Rydberg blockade on a 12-site patch of the Lieb lattice, at detuning Δ = 1.5

12 atoms sit on a square grid of spacing 1 (dots are empty):
  .  1  .  .
  2  3  4  5
  .  6  .  7
  8  9 10 11
  . 12  .  .
A radius of 1.6 blockades 22 pairs: 1–2, 1–3, 1–4, 2–3, 2–6, 3–4, 3–6, 4–5, 4–6, 4–7, 5–7, 6–8, 6–9, 6–10, 7–10, 7–11, 8–9, 8–12, 9–10, 9–12, 10–11, 10–12. No such pair may be doubly excited. In units of half the Rabi frequency, H = −Σ σˣᵢ − Δk on the allowed configurations, where k counts excited atoms and Δ = 1.5. Bound the lowest energy E₀.

Bounds, including those on Hψ/ψ, ⟨k⟩ and the cliques' levels, are rounded outwards (lower ones down, upper ones up). Widths come from the printed bounds.

Keeping the blockade only inside the cliques {1,2,3}, {4,5,7}, {6,8,9}, {10,12}, {11} enlarges the space, which can only lower the energy. Each clique is then a superatom whose drive grows as √size, with lowest level −(1.5 + √(2.25 + 4×3))/2 > −2.638, −(1.5 + √(2.25 + 4×2))/2 > −2.351 and −(1.5 + √(2.25 + 4×1))/2 = −2, so E₀ ≥ −3×2.638 − 2.351 − 2 = −12.265.

Off-diagonal elements are ≤ 0, so E₀ ≥ min Hψ/ψ for any ψ > 0 (Barta). The N(k) configurations with k excitations leave at most F(k) atoms free to be excited. Take ψ = 1.03ᵏ. Then Hψ/ψ (last column) is lowest for an excited set that leaves the most free:
k | N | such a set | its free atoms | F | −k/1.03 − 1.5k − 1.03F ≥
0 | 1 | {} | {1…12} | 12 | −12.36
1 | 12 | {5} | {1,2,3,6,8…12} | 9 | −11.75
2 | 44 | {5,11} | {1,2,3,6,8,9,12} | 7 | −12.16
3 | 57 | {1,5,11} | {6,8,9,12} | 4 | −11.54
4 | 21 | {1,5,6,11} | {12} | 1 | −10.92
5 | 1 | {1,5,6,11,12} | {} | 0 | −12.36
So this ψ gives E₀ ≥ −12.36. From above, ψ = 1.1ᵏ weights the rows by N×1.21ᵏ ≈ 1, 14.5, 64.4, 101, 45.0, 2.59. The unrounded weights give ⟨k⟩ ≥ 2.797, so E₀ ≤ −(1.5 + 2/1.1)⟨k⟩ ≤ −9.28.

Now let ψ be any function of k. Barta gives E₀ ≥ −11.51 if every ratio r(k) = ψ(k+1)/ψ(k) has F(k)r(k) ≤ 11.51 − 1.5k − k/r(k−1). Rounding each down:
  r(0) = 11.51/12 → 0.959
  r(1) = (11.51 − 1.5 − 1/0.959)/9 → 0.996
  r(2) = (11.51 − 3 − 2/0.996)/7 → 0.928
  r(3) = (11.51 − 4.5 − 3/0.928)/4 → 0.944
  r(4) = (11.51 − 6 − 4/0.944)/1 → 1.272
and finally 11.51 − 7.5 − 5/1.272 ≈ 0.079 ≥ 0. This is a tridiagonal eigenproblem with squared off-diagonals (k+1)F(k) = 12, 18, 21, 16, 5. Rayleigh's upper bound replaces F(k) by its mean (k+1)N(k+1)/N(k), giving 12, 2²×44/12 ≈ 14.7, 3²×57/44 ≈ 11.7, 4²×21/57 ≈ 5.89, 5²×1/21 ≈ 1.19.

Or each excited atom brings its own factor:
atoms | neighbours | factor | true occupation ≈
5, 11 | 5: {4,7} | 1.38 | 0.77
1, 12 | 1: {2,3,4} | 1.32 | 0.70
2, 8 | 2: {1,3,6} | 0.77 | 0.03
3, 9 | 3: {1,2,4,6} | 0.53 | 0.02
7 | 7: {4,5,10,11} | 0.34 | 0.01
4, 10 | 4: {1,3,5,6,7} | 0.77 | 0.01
6 | 6: {2,3,4,8,9,10} | 1.32 | 0.64
Of the 136 configurations, none is worse than the first of these three:
  {3,5,9,11} excited, none free: −6 − 2/0.53 − 2/1.38 ≥ −11.223
  {1,5,6,11,12} excited, none free: −7.5 − 3/1.32 − 2/1.38 ≥ −11.223
  {3,7,9} excited, none free: −4.5 − 2/0.53 − 1/0.34 ≥ −11.215
So E₀ ≥ −11.223, against −12.36 with one factor.

Barta's and Rayleigh's bounds, each optimized separately, with parameters counted after symmetry and widths relative to the 2.64 that driving provably gains below −7.5:
  ψ(k), from the two tridiagonal eigenvalues (5 parameters): [−11.5002, −9.4037], 79%
  a factor per excited atom (7 parameters): [−11.2113, −10.1109], 42%
  × a function of k (11 parameters): [−10.6932, −10.1171], 22%
  × a factor per free atom (16 parameters): [−10.2493, −10.1364], 4.3%
  × pair factors at distance 2 in the blockade graph (29 parameters): [−10.2309, −10.1366], 3.6%
  eigenvector (all 136 configurations): [−10.1401, −10.1400]

Eigenvectors also give E₀ ≥ −9.2572 at Δ = 1.25 and −11.1036 at 1.75. By concavity in Δ, the ground state's ⟨k⟩ lies between 4(10.14 − 9.2572) = 3.5312 and 4(11.1036 − 10.14) = 3.8544.